Delsarte–Yudin and Cohn–Woo three-point bounds for 12 axes on ℝP⁷ with the Gaussian core exp(−3r²)

N = 12 undirected axes in ℝ⁸ act as classical particles. Two at an angle θ have the distance r = sin θ. The energy E sums exp(−3r²) over all 66 pairs, and E₀ is its minimum.

Bounds are rounded outwards (lower ones down, upper ones up). The percentages that pairs and triples leave or close come from the printed bounds.

With t = cos²θ, a pair has f(t) = exp(3t − 3). The zonal polynomials of ℝP⁷ are P₁ = (8t − 1)/7, P₂ = (40t² − 20t + 1)/21, P₃ = (896t³ − 840t² + 180t − 5)/231, P₄ = (3840t⁴ − 5376t³ + 2240t² − 280t + 5)/429, … By the addition theorem, each structure factor S_k = 1 + (1/6) Σ_pairs P_k(t) is a sum of squares. For h = Σ c_k P_k,
E = 72 c₀ − 6 h(1) + Σ_pairs (f − h) + 6 Σ_(k≥1) c_k S_k,
so E₀ ≥ 72 c₀ − 6 h(1) if h ≤ f and c₁, c₂, … ≥ 0.

Where should h touch f? The uniform moments are ⟨t^j⟩ = 1/8, 3/80, … If S₁ to S_m vanished, a particle's 11 partners would have Σ t^j = 12⟨t^j⟩ − 1 = 1/2, −11/20, … up to j = m. Rule m, the Gauss or Radau quadrature for these sums, puts w partners at each root t of a polynomial. As f's derivatives are nonnegative, its Hermite interpolant there is an h ≤ f. Each has c_k ≥ 0, and proves E₀ ≥ 6 Σ w f. The last column is the rule's own 1 + Σ w P_(m+1)(t), which no real configuration can make negative. All entries are calculated from the unrounded t and w.
m | polynomial | t (w) | f(t) | lower bound | S_(m+1)
1 | 22t − 1 | 1/22 (11) | 0.05706 | 3.7660 | 1.1
At m = 2, the rule has a root outside (0, 1). Rule 1 has S₃ = 1.1, S₄ = 0.91, S₅ = 1.1, S₆ = 0.95, S₇ = 1.0, and nothing negative up to k = 12, so by duality those degrees add nothing.

The tangent at t = 0.05 is, to 6 decimals,
h = 0.057844 + 0.173533(t − 0.05)
= 0.049168 + 0.173533t
= 0.070859 + 0.151841 P₁.
Here f − h = (t − 0.05)² f⁽²⁾(ξ)/2 ≥ 0, h(1) = 0.2227 and E₀ ≥ 3.765.

Rule 1 needs equiangular axes with Σ_z (x·z)(z·y) = (3/2) x·y. Among the 10 triangles on a pair, positive minus negative products of cosines would number (−1/2)/√t = −2.3452, so 3.8274 would be positive, which isn't an integer. About one particle, each of its partners would see others at azimuthal cosines 0.176 (×3.827), −0.271 (×6.173), so (from the unrounded values) their structure factors on S⁶ would start 0, 0, 1.35, 1.06, 0.9, 1.12.

For three distinct particles x, y, z let u = x·y, v = x·z, p = y·z − uv and q = (1 − u²)(1 − v²). The zonal polynomials of the azimuths about x become Q₀ = 1, Q₁ = p, Q₂ = (7p² − q)/6, Q₃ = (3p³ − pq)/2, Q₄ = (33p⁴ − 18p²q + q²)/16, Q₅ = (143p⁵ − 110p³q + 15pq²)/48, … Averaged over triples, for i, j of the parity of k, M_k[i, j] = 10⟨u^i v^j Q_k⟩ + ⟨u^(i+j) (1 − u²)^k⟩ is positive semidefinite, by the same addition theorem, and the Gram determinant requires q ≥ p². A semidefinite program adds this up to total degree D, and interval arithmetic verifies its bound (D = 20 lost precision and is left out).
D | moments | nearest shells t (w) with w > 0.06, uncertified | lower bound | seconds
8 | 14 | 0.05 (11) | no gain | 0.2
12 | 33 | 0.05 (11) | no gain | 0.5
16 | 63 | 0.05 (11) | no gain | 1.8

The best of 1000 numerical descents has, numerically, the same distances around every particle. Its pairs lie at t = 0 (×6), 0.026 (×24), 0.059 (×12), 0.062 (×12), 0.077 (×12), where f = 0.04979, 0.05386, 0.05948, 0.05993, 0.06276 (at the unrounded t). Its verified energy gives 3.7660 ≤ E₀ ≤ 3.7774. Random positions average 5.432, so the correlation energy (the amount that the upper bound saves) is 1.655. Pairs alone leave 0.69% of the correlation energy. Triples close 0% of that at D = 8, 0% at D = 12 and 0% at D = 16, leaving 0.69%.